Ground state of 24 particles with the logarithmic repulsion −ln r on an oblate spheroid

24 identical classical particles lie on the spheroid ρ² + (z/0.25)² = 1 (ρ is the distance from the z axis). Each of the 276 pairs adds v = −ln r, with r the straight-line distance. Enclose the lowest energy E₀ over all configurations.

Bounds are rounded outwards (lower ones down, upper ones up). Gaps come from the printed bounds.

The tangent in r² at r = 1.44 gives v ≥ 0.13535 − 0.24113r² (rounded outwards). All points lie in a ball of squared radius 1, so Σ_pairs r² ≤ 576, and E₀ ≥ −101.6. A regular 24-gon at ρ = 1 has the distances 0.261, 0.518, 0.765, 1, 1.218, 1.414, 1.587, 1.732, 1.848, 1.932, 1.983, 2. Unrounded, they give v = 1.34303, 0.658479, 0.267400, 0, −0.196818, −0.346574, −0.461661, −0.549306, −0.613974, −0.658479, −0.684555, −0.693147, so E₀ ≤ −38.136.

The best of 600 numerical descents (point group D24h), with its particles grouped by place on the meridian, and with distances and energies from the unrounded positions:
particles | ρ | z | azimuths φ (°) | nearest r | Σv within
24 | 1 | 0 | 0 15 30 45 60 75 90 105 120 135 150 165 180 195 210 225 240 255 270 285 300 315 330 345 | 0.261 | −38.1366
The total, verified and rounded up, gives E₀ ≤ −38.136.

Let K(x, x′) = Σ_m K_m(s, s′) cos m(φ − φ′), s being the place on the meridian. If each K_m is a positive semidefinite form in a few functions of s, then Σ_ij K, with i = j included, is a sum of squares. Subtracting it and sharing the one-body terms among the pairs gives E₀ ≥ 276 min [v − 2K(x, x′) + W(x) + W(x′)] with W = −K(x, x)/23. With functions adapted to the trial configuration above, a semidefinite program picks K at sampled positions, and the minimum is then bounded rigorously on small cells that cover all positions. Its dual, the relaxed optimum, is a pair distribution that no configuration need have. The table gives its (uncertified) particle count and mean z. Gaps are relative to 24a|v′(a)| = 24.0, with a = 0.261 the median nearest distance.
functions for m = 0, 1, … | relaxed optimum | lower bound | gap | seconds
4 1 1 1 1 1 | 24 at ≈0 | −48.5 | 43% | 4.2
5 3 2 1 1 1 1 1 1 | 24 at ≈0 | −41.99 | 16% | 4.5
8 5 5 3 3 2 1 1 1 1 1 1 | 24 at ≈0 | −39.63 | 6.2% | 6.2
10 8 7 6 5 5 4 3 3 2 1 1 1 1 1 1 1 | 24 at ≈0 | −38.385 | 1.0% | 9.0
13 11 10 9 9 8 7 6 5 5 4 3 3 3 2 2 1 1 1 1 1 1 | 24 at ≈0 | −38.182 | 0.19% | 12

A harmonic costs nothing on a thin ring where its own sum vanishes. On the trial's largest row, the unrounded angles give Σ_ij cos m(φ − φ′) = 0 for m = 1 to 14. Most of the best kernel's gap of 0.046 is lost in passing from sampled positions to whole cells.

In all, −38.182 ≤ E₀ ≤ −38.136, a gap of 0.19% against the tangent's 264%.